14 s and d bosons between the U(5), O(6) and SU(3) limits: the lowest L = 0 level

In the interacting boson model of a nucleus, 14 bosons occupy one s and five d states. With n_d the number of d bosons, d̃_m = (−1)^m d_(−m) and T_k = [d† × d̃] coupled to rank k,
H = 30 n_d − Q·Q, Q = d†s + s†d̃ − 0.6 (√7/2) T₂,
in units of the quadrupole strength. Bound E, the lowest energy with angular momentum L = 0.

After allowing for any numerical error, bounds are rounded outwards (lower ones down, upper ones up), and gaps come from the printed numbers. In the pair matrices, diagonal elements are rounded down, and the others away from zero.

Q = 0.4 Q′ + 0.6 Q″ mixes generators of O(6) and SU(3), so Q·Q = 0.4 Q′·Q′ + 0.6 Q″·Q″ − 0.42 T₂·T₂. In the labels σ of O(6) and τ of O(5), Q′·Q′ = σ(σ + 4) − τ(τ + 3), while Q″·Q″ = C/2 − 3L(L + 1)/8 with the SU(3) Casimir C = λ² + μ² + λμ + 3λ + 3μ, and T₂·T₂ = [4n_d(n_d + 5) − 4τ(τ + 3) + L(L + 1)]/14. So at L = 0, H = f − 0.4 σ(σ + 4) − 0.3 C, with f = 30.6 n_d + 0.12 n_d² + 0.28 τ(τ + 3), and E is at least the sum of the parts' minima. This L allows τ = 0, 3, 6, 9, 12 with n_d = τ, τ + 2, …, and f is least at n_d = 0, τ = 0. With σ ≤ 14 and C ≤ 28·31 (at λ = 28, μ = 0), E ≥ 0 − 100.8 − 260.4 ≥ −361.20. The first two parts both conserve τ, and together are tridiagonal in n_d, since σ(σ + 4) = 14·18 − P†P with P = d̃·d̃ − s². At τ = 0 the diagonal is (−28, 17.68, 70.72, 131.12, 198.88, 274, 356.48, 446.32) and the off-diagonal −0.4·(√1820, √3696, √4860, √4928, √3900, √2160, √476), with no eigenvalue below −34.32. Next, τ = 3 has none below 34.50, τ = 6 none below 120.26 and τ = 9 none below 220.72, nor does the remaining τ. So E ≥ −34.32 − 260.4 ≥ −294.72.

H is also a sum over 91 pairs, once one-body terms are shared among 13 partners. On the pair states (s², d²) of spin 0, (sd, d²) of spin 2 and d² of spin 4, the pair Hamiltonian, rounded so that its lowest eigenvalues can only fall, is [−0.7693, −4.4722; −4.4722, 3.1046], [−0.2024, 2.245; 2.245, 4.6346] and 4.0046, with lowest eigenvalues ≥ −3.706, −1.0838 and 4.0046. So E ≥ 91·(−3.706) ≥ −337.25. Fixing ⟨L·L⟩ = 0 gives −207.92. That optimum is no state, since its unrounded moments give ⟨|d†s − s†d̃|²⟩ ≈ −161 and ⟨T₃·T₃⟩ ≈ −17.

Squares of one-body operators can't be negative, so they can be subtracted from H first, as can any multiple of L·L, which vanishes in this sector. The best choice, rounded, is O₁†·O₁ + 0.183 T₃·T₃ + 0.6239 L·L, with O₁ = −0.417 d†s + 0.679 s†d̃ + 0.193 (√7/2) T₂. The pair matrices become [−0.903, −3.2059; −3.2059, 10.2771], [−1.2523, 2.1504; 2.1504, 7.4168] and −1.7568, with lowest eigenvalues ≥ −1.7571, −1.7565 and −1.7568. So E ≥ 91·(−1.7571) ≥ −159.90. Unrounded, the bound is −159.87. Reoptimized, it falls to −171.93 without the squares of rank 2 and −159.90 without T₃·T₃, while any other one kind can be left out to these digits.

The lowest L = 0 states of the three symmetry limits, and diagonalization (588 states), give upper bounds. The relaxations' moments are uncertified.
source | bound on E | ⟨n_d⟩ | ⟨n_d²⟩ | ⟨Q·Q⟩
U(5) vibrator | ≤ −69.99 | 0 | 0 | 70.00
O(6) γ-soft rotor | ≤ −82.79 | 6.07 | 40.73 | 264.79
SU(3) rotor | ≤ −61.86 | 8.99 | 84.12 | 331.50
diagonalization | ≤ −153.71 | 4.09 | 20.86 | 276.54
with squares (30 ms) | ≥ −159.87 | 4.03 | 21.49 | 280.78
pairs and L·L (20 ms) | ≥ −207.92 | 2.87 | 40.12 | 293.89
So −159.87 ≤ E ≤ −153.71, with the lower bound from the unrounded squares, which aren't printed. Relative to the quadrupole energy 276.54, the gaps are 75% for the separate Casimirs, 51% for the tridiagonal bound, 20% for pairs with ⟨L·L⟩ fixed and 2.2% with squares.

Two lower bounds and the upper bound, for even L up to 8:
L | tridiagonal | with squares | E ≤
0 | −294.72 | −159.87 | −153.71
2 | −272.36 | −156.10 | −147.88
4 | −245.79 | −147.23 | −135.55
6 | −215.19 | −133.27 | −117.51
8 | −180.69 | −114.19 | −94.32
E(2) − E(0) lies between −2.39 and 11.99, so these bounds don't order the two.